8 to 200 bosons with a Gaussian well with a core in two dimensions

N identical bosons move in the two-dimensional continuum at zero total momentum, with H = Σpᵢ²/2m + Σv(rᵢⱼ) and
v(r) = 90 exp(−(r/0.3)²) − 30 exp(−r²).
Units are ħ = m = 1. Bound ε, the ground-state energy divided by the number of pairs N(N − 1)/2, for N = 8, 16, 50 and 200.

Bounds are rounded outwards (lower ones down, upper ones up), as are the terms that add up to them. Percentages come from the printed numbers.

H is the sum over pairs of h = ap² + v with a = 2/N, so ε is at least h's lowest level (Hall–Post). Averaging over triples or quadruples instead needs the ground state of three or four bosons with ħ²/m = 3a/2 or 2a, which Temple's inequality can enclose. A real state also has a structure factor S(q) = 1 + (N − 1)⟨exp(iq·r)⟩ ≥ 0, which the pair problem ignores. Any φ with a positive Fourier transform makes use of it: Σφ(rᵢⱼ) ≥ −Nφ(0)/2, so ε is at least the lowest level of h − φ, less φ(0)/(N − 1). For φ = Σc exp(−(r/b)²) the condition is Σcb² exp(−b²q²/4) > 0, which is checked for all q. From above, a Gaussian in which each component of r has variance s gives ε ≤ a/2s + 90/(1 + 2s/0.3²) − 30/(1 + 2s), and a Hartree state puts every particle in one round orbital of freer shape.

N = 8. At a = 0.25, ε ≥ −14.04. Three bosons could give at most −39.31/3, but no gain was certified. Four bosons could give at most −72.54/6, but no gain was certified. The lowest level of h has S(5.49) ≈ −0.820, which no real state can have. No useful φ was found. At s = 0.466, ε ≤ 0.27 − 7.60 = −7.33, and the Hartree state gives −7.58.

N = 16. At a = 0.125, ε ≥ −15.43. Three bosons could give at most −44.04/3, but no gain was certified. Four bosons could give at most −81.34/6, but no gain was certified. The lowest level of h has S(5.78) ≈ −3.43, which no real state can have. With φ = 106.9 exp(−(r/0.35)²) − 56.8 exp(−(r/0.48)²), ε ≥ −11.37 − 50.1/15 ≥ −14.71 (0.1 s). With φ = 141.1 exp(−(r/0.41)²) − 118.5 exp(−(r/0.59)²) + 27.4 exp(−(r/0.82)²) − 0.4 exp(−(r/1.2)²), ε ≥ −9.52 − 49.6/15 ≥ −12.83 (0.6 s). With six Gaussians, ε ≥ −9.51 − 41.6/15 ≥ −12.29 (1.1 s). At s = 0.457, ε ≤ 0.14 − 7.60 = −7.46, and the Hartree state gives −7.77.

N = 50. At a = 0.04, ε ≥ −17.01. Three bosons could give at most −49.64/3, but no gain was certified. Four bosons could give at most −91.85/6, but no gain was certified. The lowest level of h has S(6.05) ≈ −15.6, which no real state can have. With φ = 151.3 exp(−(r/0.33)²) − 77.8 exp(−(r/0.46)²), ε ≥ −11.08 − 73.5/49 ≥ −12.58 (0.6 s). With φ = 40.9 exp(−(r/0.3)²) + 111.5 exp(−(r/0.43)²) − 111.3 exp(−(r/0.6)²) + 21.9 exp(−(r/0.86)²), ε ≥ −9.44 − 63/49 ≥ −10.73 (1.4 s). With six Gaussians, ε ≥ −9.25 − 63.7/49 ≥ −10.55 (1.9 s). At s = 0.45, ε ≤ 0.05 − 7.60 = −7.55, and the Hartree state gives −7.91.

N = 200. At a = 0.01, ε ≥ −18.12. The lowest level of h has S(6.28) ≈ −72.5, which no real state can have. With φ = 150.1 exp(−(r/0.32)²) − 75.8 exp(−(r/0.45)²), ε ≥ −12.22 − 74.3/199 ≥ −12.60 (0.9 s). With φ = 32.1 exp(−(r/0.29)²) + 118.8 exp(−(r/0.41)²) − 104.8 exp(−(r/0.58)²) + 18.4 exp(−(r/0.83)²), ε ≥ −10.01 − 64.5/199 ≥ −10.34 (2.7 s). With six Gaussians, ε ≥ −9.57 − 70.6/199 ≥ −9.93 (3.1 s). At s = 0.448, ε ≤ 0.02 − 7.60 = −7.58, and the Hartree state gives −7.96.

Summary. The Hall–Post gap runs up to the Hartree bound, so it includes that state's own error. It is relative to the Hartree state's binding energy, and the next column gives the share of it that this step closes; a dash means that it was not tried, or certified no gain.
N | Hall–Post gap | φ | energy per particle
8 | 85% | – | [−49.14, −26.53]
16 | 99% | 41% | [−92.18, −58.27]
50 | 115% | 71% | [−258.5, −193.7]
200 | 128% | 81% | [−988.1, −792.0]